Kerr modes with frequency doubling on an open chain of three sites

The a are boson annihilation operators, with no limit on the numbers n = a†a. Enclose the lowest eigenvalue E₀ of
  (a) H = a₁†a₁ + a₂†a₂ + a₃†a₃ + a₁†²a₁² + a₂†²a₂² + a₃†²a₃² − (3a₁² + 4a₂² + 3a₃² + 2a₂†²a₁ + 2a₃†²a₂ + h.c.)
  (b) H = a₁†a₁ + 4a₂†a₂ + a₃†a₃ + 2a₁†²a₁² + a₂†²a₂² + 2a₃†²a₃² − (4a₂² + 3a₂†²a₁ + 3a₃†²a₂ + h.c.)
  (c) H = −4a₁†a₁ − 4a₂†a₂ − 4a₃†a₃ + a₁†²a₁² + 3a₂†²a₂² + a₃†²a₃² − (2a₁² + 2a₂² + 2a₃² + 2a₂†²a₁ + 2a₃†²a₂ + h.c.)
  (d) H = −4a₁†a₁ − 4a₂†a₂ − 4a₃†a₃ + a₁†²a₁² + 3a₂†²a₂² + a₃†²a₃² − (4a₁² + 4a₂² + 4a₃² + 3a₂†²a₁ + 3a₃†²a₂ + h.c.)

Bounds are rounded outwards (lower ones down, upper ones up). Percentages come from the rounded numbers as printed.

(a) With |A|² = A†A, put each term that changes the n's into a square:
  (1/2)|4a₁ − a₂²|² = 8a₁†a₁ + (1/2)a₂†²a₂² − (2a₂†²a₁ + h.c.)
  (2/3)|3a₂ − a₃²|² = 6a₂†a₂ + (2/3)a₃†²a₃² − (2a₃†²a₂ + h.c.)
  (1/2)|−6 + a₁²|² = 18 + (1/2)a₁†²a₁² − (3a₁² + h.c.)
  (1/3)|−12 + a₂²|² = 48 + (1/3)a₂†²a₂² − (4a₂² + h.c.)
  (1/3)|−9 + a₃²|² = 27 + (1/3)a₃†²a₃² − (3a₃² + h.c.)
Since a†²a² = n(n − 1), what is left is −93 and a function of each whole number n:
  (1/2)n₁(n₁ − 1) − 7n₁ ≥ −28, at n₁ = 7
  (1/6)n₂(n₂ − 1) − 5n₂ ≥ −40, at n₂ = 15
  n₃ ≥ 0, at n₃ = 0
The squares are nonnegative, so adding all this gives E₀ ≥ −161.

For an upper bound, take coherent states with α = (2.5, 3.5, 3), which replace each a and a† by its α. Then ⟨H⟩ = 6.25 + 12.25 + 9 + 39.0625 + 150.0625 + 81 − 6·6.25 − 8·12.25 − 6·9 − 4·30.625 − 4·31.5 = −140.375.

Hence −161 ≤ E₀ ≤ −140.375, a gap of 15% of the trial energy's depth below the vacuum (at 0).

(b) Take
  (1/2)|6a₁ − a₂²|² = 18a₁†a₁ + (1/2)a₂†²a₂² − (3a₂†²a₁ + h.c.)
  (1/2)|3a₂ − 2a₃²|² = (9/2)a₂†a₂ + 2a₃†²a₃² − (3a₃†²a₂ + h.c.)
  (4/9)|−9 + a₂²|² = 36 + (4/9)a₂†²a₂² − (4a₂² + h.c.)
What is left is −36 and
  2n₁(n₁ − 1) − 17n₁ ≥ −45, at n₁ = 5
  (1/18)n₂(n₂ − 1) − (1/2)n₂ ≥ −25/18, at n₂ = 5
  n₃ ≥ 0, at n₃ = 0
So E₀ ≥ −1483/18 ≥ −82.3889.

For an upper bound, take coherent states with α = (2, 3.2, 2.2). Then ⟨H⟩ = 4 + 4·10.24 + 4.84 + 2·16 + 104.8576 + 2·23.4256 − 8·10.24 − 6·20.48 − 6·15.488 = −64.2192.

Hence −82.3889 ≤ E₀ ≤ −64.2192, a gap of 28% of the trial energy's depth below the vacuum (at 0).

(c) Take
  (1/3)|3a₁ − 2a₂²|² = 3a₁†a₁ + (4/3)a₂†²a₂² − (2a₂†²a₁ + h.c.)
  (1/2)|4a₂ − a₃²|² = 8a₂†a₂ + (1/2)a₃†²a₃² − (2a₃†²a₂ + h.c.)
  (2/5)|−5 + a₁²|² = 10 + (2/5)a₁†²a₁² − (2a₁² + h.c.)
  (2/5)|−5 + a₂²|² = 10 + (2/5)a₂†²a₂² − (2a₂² + h.c.)
  (1/4)|−8 + a₃²|² = 16 + (1/4)a₃†²a₃² − (2a₃² + h.c.)
What is left is −36 and
  (3/5)n₁(n₁ − 1) − 7n₁ ≥ −24, at n₁ = 6
  (19/15)n₂(n₂ − 1) − 12n₂ ≥ −104/3, at n₂ = 5
  (1/4)n₃(n₃ − 1) − 4n₃ ≥ −18, at n₃ = 8
So E₀ ≥ −338/3 ≥ −112.6667.

For an upper bound, take coherent states with α = (2.4, 2, 2.8). Then ⟨H⟩ = −4·5.76 − 4·4 − 4·7.84 + 33.1776 + 3·16 + 61.4656 − 4·5.76 − 4·4 − 4·7.84 − 4·9.6 − 4·15.68 = −99.2768.

Hence −112.6667 ≤ E₀ ≤ −99.2768, a gap of 13% of the trial energy's depth below the vacuum (at 0).

(d) Take
  |3a₁ − a₂²|² = 9a₁†a₁ + a₂†²a₂² − (3a₂†²a₁ + h.c.)
  (1/2)|6a₂ − a₃²|² = 18a₂†a₂ + (1/2)a₃†²a₃² − (3a₃†²a₂ + h.c.)
  (2/5)|−10 + a₁²|² = 40 + (2/5)a₁†²a₁² − (4a₁² + h.c.)
  (4/7)|−7 + a₂²|² = 28 + (4/7)a₂†²a₂² − (4a₂² + h.c.)
  (1/3)|−12 + a₃²|² = 48 + (1/3)a₃†²a₃² − (4a₃² + h.c.)
What is left is −116 and
  (3/5)n₁(n₁ − 1) − 13n₁ ≥ −77, at n₁ = 11
  (10/7)n₂(n₂ − 1) − 22n₂ ≥ −96, at n₂ = 8
  (1/6)n₃(n₃ − 1) − 4n₃ ≥ −26, at n₃ = 12
So E₀ ≥ −315.

For an upper bound, take coherent states with α = (3.2, 2.8, 3.8). Then ⟨H⟩ = −4·10.24 − 4·7.84 − 4·14.44 + 104.8576 + 3·61.4656 + 208.5136 − 8·10.24 − 8·7.84 − 8·14.44 − 6·25.088 − 6·40.432 = −285.592.

Hence −315 ≤ E₀ ≤ −285.592, a gap of 10% of the trial energy's depth below the vacuum (at 0).